A donor and its image at an impenetrable interface

Let r₁ and r₂ be the distances from z = −3 and z = 3 on the axis. An electron is kept to z > 0, with ψ = 0 on the boundary and H = −½∇² − 0.8/r₁ − 1/r₂ (its own image is neglected), in effective atomic units. Enclose E, the lowest level that is odd in y, in the continuum (y, z) plane.

Bounds are rounded outwards (lower ones down, upper ones up), as are the least and greatest ratios before they are added. Gaps come from the printed numbers.

Removing the wall and merging the charges gives E ≥ −18/25. Dropping the image and moving the wall up to the nucleus instead gives E ≤ −2/25.

With ξ, η = (r₁ ± r₂)/6 and ψ = y f(ξ)g(η), 2r₁r₂(H − ε)ψ/ψ = α(ξ) + β(η), where
  αf = (1 − ξ²)f″ − 3ξf′ − (18εξ² + 10.8ξ)f,
  βg = (η² − 1)g″ + 3ηg′ + (18εη² − 1.2η)g.
For positive f and g that vanish at the wall, min α + min β ≥ 0 proves E ≥ ε, and max α + max β ≤ 0 proves E ≤ ε, since (H − ε)ψ/ψ then has one sign (Barta). Write ε = −p²/18. Put t = (ξ − 1)/(ξ + 1) in f and η = 1 − t in g, with derivatives in t from now on. The form f = e^(−pξ)(ξ + 1)^σ u(t), with σ = 5.4/p − 1.5, keeps α bounded. When a quotient's numerator and denominator are expanded in t^j(1 − t)^(n − j), it is a weighted mean of the ratios of their coefficients.

At p = 2.42:
  29282αu = −(29282t − 58564t² + 29282t³)u″ − (43923 − 299179.76t − 28193t²)u′ + (35703.3248 − 26373t)u,
  u = 10 + t,
  α = (313110.248 + 71153.0848t + 1820t²)/[29282(10 + t)],
  with ratios 313110.248/292820 ≈ 1.0693, 697373.5808/614922 ≈ 1.1341, 386083.3328/322102 ≈ 1.1986.
  βg = −(2t − t²)g″ − (3 − 3t)g′ − (7.0564 − 12.9128t + 5.8564t²)g, and a finite β needs g″(1) = 0,
  g = (1 − t)(14 − 14t + 11t² − 4t³ + t⁴) = 14 − 28t + 25t² − 15t³ + 5t⁴ − t⁵,
  β = (−14.7896 + 29.5688t − 75.3892t² + 112.256t³ − 88.128t⁴ + 36.3384t⁵ − 5.8564t⁶)/(14 − 14t + 11t² − 4t³ + t⁴),
  with ratios −14.7896/14 ≈ −1.0564, −59.1688/70 ≈ −0.8453, −149.3892/151 ≈ −0.9893, −189.4048/180 ≈ −1.0522, −129.8512/125 ≈ −1.0388, −45.6/48 ≈ −0.9500, −6/8 ≈ −0.7500.
Since 1.069 − 1.057 > 0, E ≥ −0.32536.

At p = 2.39:
  57121αu = −(57121t − 114242t² + 57121t³)u″ − (85681.5 − 573561.76t − 58196.5t²)u′ + (53863.8841 − 54631.5t)u,
  u = 11 + t,
  α = (506821.2251 + 26479.1441t + 3565t²)/[57121(11 + t)],
  with ratios 506821.2251/628331 ≈ 0.807, 1040121.5943/1313783 ≈ 0.792, 536865.3692/685452 ≈ 0.783.
  βg = −(2t − t²)g″ − (3 − 3t)g′ − (6.9121 − 12.6242t + 5.7121t²)g,
  g = (1 − t)(40 − 40t + 33t² − 14t³ + 4t⁴) = 40 − 80t + 73t² − 47t³ + 18t⁴ − 4t⁵,
  β = (−36.484 + 51.452t − 120.5513t² + 229.852t³ − 252.8865t⁴ + 130.4662t⁵ − 22.8484t⁶)/(40 − 40t + 33t² − 14t³ + 4t⁴),
  with ratios −36.484/40 ≈ −0.912, −167.452/200 ≈ −0.837, −410.5513/433 ≈ −0.948, −467.5132/518 ≈ −0.903, −319.3783/360 ≈ −0.887, −129.6/138 ≈ −0.939, −21/23 ≈ −0.913.
Since 0.81 − 0.83 < 0, E ≤ −0.31733.

Polynomials fitted to flatten α and β do better, and are checked exactly. Numerical solutions guide the fits and each ε. The ranges are taken at ε ≈ E, and gaps are relative to the free level's binding 2/9 for charge 1.
degree | range of α | range of β | lower | upper | relative gap | seconds
2 | 1.8e-5 | 7.0 | −0.69 | −0.18 | 2.3 | 0.2
3 | 4.6e-7 | 0.87 | −0.352 | −0.311 | 0.18 | 0.2
4 | 1.8e-8 | 0.45 | −0.333 | −0.313 | 0.090 | 0.1
6 | 7.2e-11 | 0.0082 | −0.32119 | −0.32086 | 0.0015 | 0.1
8 | 6.0e-13 | 2.0e-4 | −0.3210326 | −0.3210245 | 3.6e-5 | 0.2
11 | 4.9e-15 | 1.2e-6 | −0.321028649 | −0.321028600 | 2.2e-7 | 0.2
α and β approach the separation constants 0.9346 and −0.9346 (uncertified).

Varying the nucleus's z:
nucleus's z | lower | upper
2.1 | −0.32296 | −0.32295
2.7 | −0.32313 | −0.32312
3 | −0.32103 | −0.32102
4.2 | −0.30742 | −0.30741